The three lowest ¹D levels of He, with all forces screened at κ = 0.015

Two electrons move in continuous space around a fixed nucleus of charge 2. In atomic units,
H = p₁²/2 + p₂²/2 − 2exp(−0.015r₁)/r₁ − 2exp(−0.015r₂)/r₂ + exp(−0.015r₁₂)/r₁₂.
The ¹D sector has L = 2, even parity and symmetry in the positions of 1 and 2. Its continuum starts at E∞, the screened 1s energy of He⁺. Enclose its lowest levels E₁ ≤ E₂ ≤ E₃, relative to the binding energies Bₖ = E∞ − Eₖ, taking the bound on E₄ from a homotopy.

Bounds and the final ranges are rounded outwards (lower ends down, upper ends up), but Ritz values along the path to the nearest. Gaps, shortfalls and margins come from the printed numbers, unless stated otherwise.

The start. Dropping exp(−0.015r₁₂)/r₁₂ leaves H(0), two electrons in −2exp(−0.015r)/r. Counting nodes in interval arithmetic gives −1.970167915 ≤ E∞ ≤ −1.970167914. Every other orbital lies above −0.48, and twice that exceeds E∞, so below E∞ one electron stays in 1s. Screening raises a level by between 0 and 0.03:
orbital | Coulomb | screened ≥ | Coulomb + 0.03
3d | −0.22222222 | −0.19337125 | −0.19222222
4d | −0.12500000 | −0.09723667 | −0.09500000
5d | −0.08000000 | −0.05356083 | −0.05000000
6d | −0.05555556 | −0.03063508 | −0.02555556
7d | −0.04081633 | −0.01756903 | −0.01081633
8d | −0.03125000 | −0.00979431 | −0.00125000
9d | −0.02469136 | −0.00511009 | 0.00530864
10d | −0.02000000 | −0.00234527 | 0.01000000
11d | −0.01652893 | −0.00082499 | 0.01347107
Adding E∞, the lowest ¹D levels of H(0) are at least −2.163540 (1s3d), −2.067405 (1s4d), −2.023729 (1s5d), −2.000803 (1s6d), −1.987737 (1s7d), −1.979963 (1s8d), −1.975279 (1s9d), −1.972514 (1s10d) and −1.970993 (1s11d).

The homotopy. H(t) = H(0) + t exp(−0.015r₁₂)/r₁₂ increases with t, so a lower bound on a level holds for all later t. Each step picks a t at which level j is still under the known bound ρ on level j + 1, and bounds level j by Temple's inequality, Eⱼ ≥ ⟨H⟩ − σ²/(ρ − ⟨H⟩), for a function of 165 terms with variance σ². It starts from H(0)'s level 9, and rounds each bound down:
t | known | ⟨H(t)⟩ | σ² | new
0.24 | E₉ ≥ −1.970993 | −1.9712352 | 3.78e-8 | E₈ ≥ −1.971392
0.43 | E₈ ≥ −1.971392 | −1.9717322 | 9.283e-8 | E₇ ≥ −1.972006
0.62 | E₇ ≥ −1.972006 | −1.9723208 | 1.413e-7 | E₆ ≥ −1.97277
0.795 | E₆ ≥ −1.97277 | −1.9731383 | 1.725e-7 | E₅ ≥ −1.973607
0.98 | E₅ ≥ −1.973607 | −1.9739630 | 1.645e-7 | E₄ ≥ −1.974426
So the index falls from 9 to 4, and that level's Ritz value at t = 1 is −1.973687.

The lowest Ritz values along the path, in the homotopy's space of 165 terms:
t | E₁ | E₂ | E₃ | E₄ | E₅
0 | −2.163538 | −2.067404 | −2.023728 | −2.000803 | −1.987737
0.25 | −2.115200 | −2.041839 | −2.008688 | −1.991456 | −1.981794
0.5 | −2.073857 | −2.020201 | −1.996151 | −1.983834 | −1.977100
0.75 | −2.039428 | −2.002450 | −1.986092 | −1.977917 | −1.973635
1 | −2.011903 | −1.988578 | −1.978500 | −1.973687 | −1.971374

Temple and Lehmann. Take the bound on E₄ as ρ = −1.974426. No level lies between E₃ and ρ, so (H − E₃)(H + 1.974426) ≥ 0. Any ψ with ⟨H⟩ < −1.974426 and variance σ² then gives E₃ ≥ ⟨H⟩ − σ²/(−1.974426 − ⟨H⟩). Temple's bound uses the third Rayleigh–Ritz function, and Lehmann's the function that maximizes the right-hand side, among
ψ = [w₂²P(Ω) + w₁w₂P(Ω − 2) + w₁²P(Ω − 4)] exp(−2r₁ − 0.15r₂) + [w₂²P(Ω − 2) + w₁w₂P(Ω − 3)] exp(−2r₁ − 2r₂) + (1 ↔ 2),
where wⱼ = xⱼ + iyⱼ, and each P(n) is any polynomial of degree n in r₁, r₂, r₁₂ (absent for n < 0). The table gives the Ritz upper bound, that function's variance, the two lower bounds, and the gap from Lehmann to Ritz.
Ω | terms | Ritz | σ² | Temple | Lehmann | gap/B₃ | seconds
1 | 4 | 0.0082 | 1.34 | – | – | – | 0.1
2 | 12 | −1.97724 | 1.81e-5 | −1.9837 | −1.9803 | 0.37 | 0.4
3 | 29 | −1.97808 | 3.01e-5 | −1.9864 | −1.9798 | 0.21 | 0.8
4 | 59 | −1.97840 | 2.62e-5 | −1.9850 | −1.9796 | 0.14 | 2
5 | 107 | −1.978485 | 1.143e-5 | −1.9814 | −1.97917 | 0.082 | 3
6 | 177 | −1.978498 | 3.40e-6 | −1.97934 | −1.97881 | 0.037 | 6
Up to Ω = 1 the Ritz value exceeds −1.974426, so no lower bound is given. Interval arithmetic certifies −1.97881 ≤ E₃ ≤ −1.978498, and the upper bound gives the scale B₃ ≈ 0.008330.

A certificate of 10 terms:
ψ = (1 − 0.069r₂ + 0.0017r₁₂ − 0.0026r₂² − 0.00015r₂r₁₂ + 0.00014r₂³ + 0.000003r₂²r₁₂) w₂² exp(−2r₁ − 0.15r₂) + (−0.00091) w₁w₂ exp(−2r₁ − 0.15r₂) + (−0.68r₁ + 1.6r₁₂) w₂² exp(−2r₁ − 2r₂) + (1 ↔ 2)
has ⟨H⟩ ≈ −1.97690 and σ² ≈ 7.34e-6. Subtracting 7.34e-6/0.002474 gives E₃ ≥ −1.9799, which is 0.17 B₃ short of the upper bound. Refitting without each term in turn, with unrounded coefficients, multiplies the shortfall by 1.1, 1.0, 1.0, 1.0, 1.0, 1.2, 1.0, 1.0, 1.0, 1.0.

Where the slack in E₃ is. By quadrature, each range of the larger distance holds these shares of the Ritz function's probability and variance:
max(r₁, r₂) | probability at Ω = 5 | σ² at Ω = 2 | σ² at Ω = 5
below 0.2 | < 0.1% | < 0.1% | 0.2%
0.2 to 3 | 0.1% | 27.3% | 61.5%
3 to 40 | 55.4% | 68.6% | 33.6%
40 to 90 | 44.5% | 4.1% | 3.9%
above 90 | < 0.1% | < 0.1% | 0.8%

Level 2. The lower bound on E₃ now serves as ρ = −1.97881, with
ψ = [w₂²P(Ω) + w₁w₂P(Ω − 2) + w₁²P(Ω − 4)] exp(−2r₁ − 0.33r₂) + [w₂²P(Ω − 2) + w₁w₂P(Ω − 3)] exp(−2r₁ − 2r₂) + (1 ↔ 2).
Ω | terms | Ritz | σ² | Temple | Lehmann | gap/B₂ | seconds
1 | 4 | −1.98098 | 8.69e-4 | −2.39 | −2.014 | 1.8 | 0.05
2 | 12 | −1.98756 | 1.43e-4 | −2.004 | −1.9973 | 0.53 | 0.2
3 | 29 | −1.98844 | 4.93e-5 | −1.9936 | −1.9905 | 0.11 | 0.6
4 | 59 | −1.98856 | 8.82e-6 | −1.98947 | −1.98889 | 0.018 | 1
5 | 107 | −1.988576 | 1.23e-6 | −1.98871 | −1.988617 | 0.0022 | 2
6 | 177 | −1.9885779 | 1.12e-7 | −1.988590 | −1.9885816 | 2.0e-4 | 7
So −1.9885816 ≤ E₂ ≤ −1.9885779, and the upper bound gives the scale B₂ ≈ 0.01841.

A certificate of 9 terms:
ψ = (1 + 0.0019r₁₂ − 0.015r₁r₂ + 0.015r₁r₁₂ − 0.00063r₂³ + 0.00062r₁r₂² − 0.00062r₁r₁₂²) w₂² exp(−2r₁ − 0.33r₂) + (−1.4r₂ + 1.2r₁₂) w₂² exp(−2r₁ − 2r₂) + (1 ↔ 2)
has ⟨H⟩ ≈ −1.98836 and σ² ≈ 3.63e-5. Subtracting 3.63e-5/0.00955 gives E₂ ≥ −1.9922, which is 0.20 B₂ short of the upper bound. Refitted without each term in turn, the shortfall grows by factors of 4.5, 1.1, 1.6, 1.6, 6.9, 1.5, 1.5, 1.2, 1.4.

Uncertified moments of three trial functions for E₂, where a cusp is the mean logarithmic slope of ψ at contact:
function | Ritz, Ω = 2 | Lehmann, Ω = 2 | Ritz, Ω = 6
⟨r₁⟩ = ⟨r₂⟩ | 9.585 | 9.785 | 11.20
⟨r₁₂⟩ | 18.44 | 18.84 | 21.68
⟨1/r₁₂⟩ | 0.07078 | 0.06659 | 0.06057
cusp in r₁ (Kato's value: −2) | −2.000 | −2.000 | −2.000

Level 1. The lower bound on E₂, rounded down, now serves as ρ = −1.9886, with
ψ = [w₂²P(Ω) + w₁w₂P(Ω − 2) + w₁²P(Ω − 4)] exp(−2r₁ − 0.56r₂) + [w₂²P(Ω − 2) + w₁w₂P(Ω − 3)] exp(−2r₁ − 2r₂) + (1 ↔ 2).
Ω | terms | Ritz | σ² | Temple | Lehmann | gap/B₁ | seconds
0 | 1 | −1.985 | 0.00494 | – | – | – | 0.04
1 | 4 | −2.0068 | 8.12e-4 | −2.052 | −2.036 | 0.70 | 0.06
2 | 12 | −2.0109 | 3.43e-4 | −2.027 | −2.0149 | 0.096 | 0.3
3 | 29 | −2.01175 | 8.74e-5 | −2.0156 | −2.01231 | 0.013 | 0.7
4 | 59 | −2.011884 | 1.58e-5 | −2.01257 | −2.011934 | 0.0012 | 2
5 | 107 | −2.0119012 | 2.10e-6 | −2.011992 | −2.0119055 | 1.0e-4 | 4
6 | 177 | −2.01190298 | 2.40e-7 | −2.011914 | −2.01190334 | 8.6e-6 | 7
Up to Ω = 0 the Ritz value exceeds −1.9886, so no lower bound is given. At Ω = 2, by the unrounded values, Lehmann gives up about 5.8e-4 in ⟨H⟩ to cut σ² from 3.43e-4 to 9.74e-5. So −2.01190334 ≤ E₁ ≤ −2.01190298, and the upper bound gives the scale B₁ ≈ 0.04174.

A certificate of 8 terms:
ψ = (1 + 0.35r₂ + 0.037r₁₂ − 0.086r₁r₂ + 0.085r₁r₁₂ + 0.0067r₂³ + 0.0074r₁r₂r₁₂ − 0.0073r₁r₁₂²) w₂² exp(−2r₁ − 0.56r₂) + (1 ↔ 2)
has ⟨H⟩ ≈ −2.01135 and σ² ≈ 4.92e-5. Subtracting 4.92e-5/0.02275 gives E₁ ≥ −2.0136, which is 0.041 B₁ short of the upper bound. Refitted without each term in turn, the shortfall grows by factors of 3.7, 3.4, 1.8, 2.0, 2.0, 11, 1.4, 1.4.

What mattered for E₁. With the space at Ω = 5 restricted in one way at a time, the unrounded bounds lie this far from the unrounded Ritz value at Ω = 6, in units of B₁:
restriction | terms | Ritz above | Lehmann below
full space | 107 | 4.2e-5 | 5.9e-5
without exp(−2r₁ − 2r₂) | 80 | 1.4e-4 | 0.0014
no r₁₂ in P | 48 | 9.6e-4 | 0.059
even powers of r₁₂ in P | 68 | 8.4e-5 | 0.015
P linear in r₁₂ | 78 | 4.8e-5 | 0.0021
P quadratic in r₁₂ | 95 | 4.2e-5 | 1.6e-4
only the factor w₂² | 76 | 8.3e-5 | 0.0043

What the starting level buys:
start at t = 0 | steps in t | E₄ ≥ | margin over E₃'s upper bound, in B₃
E₄ ≥ −2.000803 | none | −2.000803 | too low
E₅ ≥ −1.987737 | 0.34 | −1.989212 | too low
E₆ ≥ −1.979963 | 0.31, 0.58 | −1.982539 | too low
E₇ ≥ −1.975279 | 0.29, 0.53, 0.755 | −1.978455 | 0.0052
E₈ ≥ −1.972514 | 0.27, 0.485, 0.685, 0.885 | −1.975922 | 0.31
E₉ ≥ −1.970993 | 0.24, 0.43, 0.62, 0.795, 0.98 | −1.974426 | 0.49

What follows. One unit of energy is about 27.211 eV, and the approximate values come from the lower ends. The last 2 columns show how far each lower bound falls short of the best upper one, divided by that level's scale.
k | Bₖ | ≈ Bₖ in eV | H(0) | Lehmann
1 | 0.04173506 to 0.04173543 | 1.14 | 3.6 | 8.6e-6
2 | 0.0184099 to 0.0184137 | 0.501 | 4.3 | 2.0e-4
3 | 0.008330 to 0.008643 | 0.227 | 5.4 | 0.037
The fourth ¹D level is bound by at most 0.0043.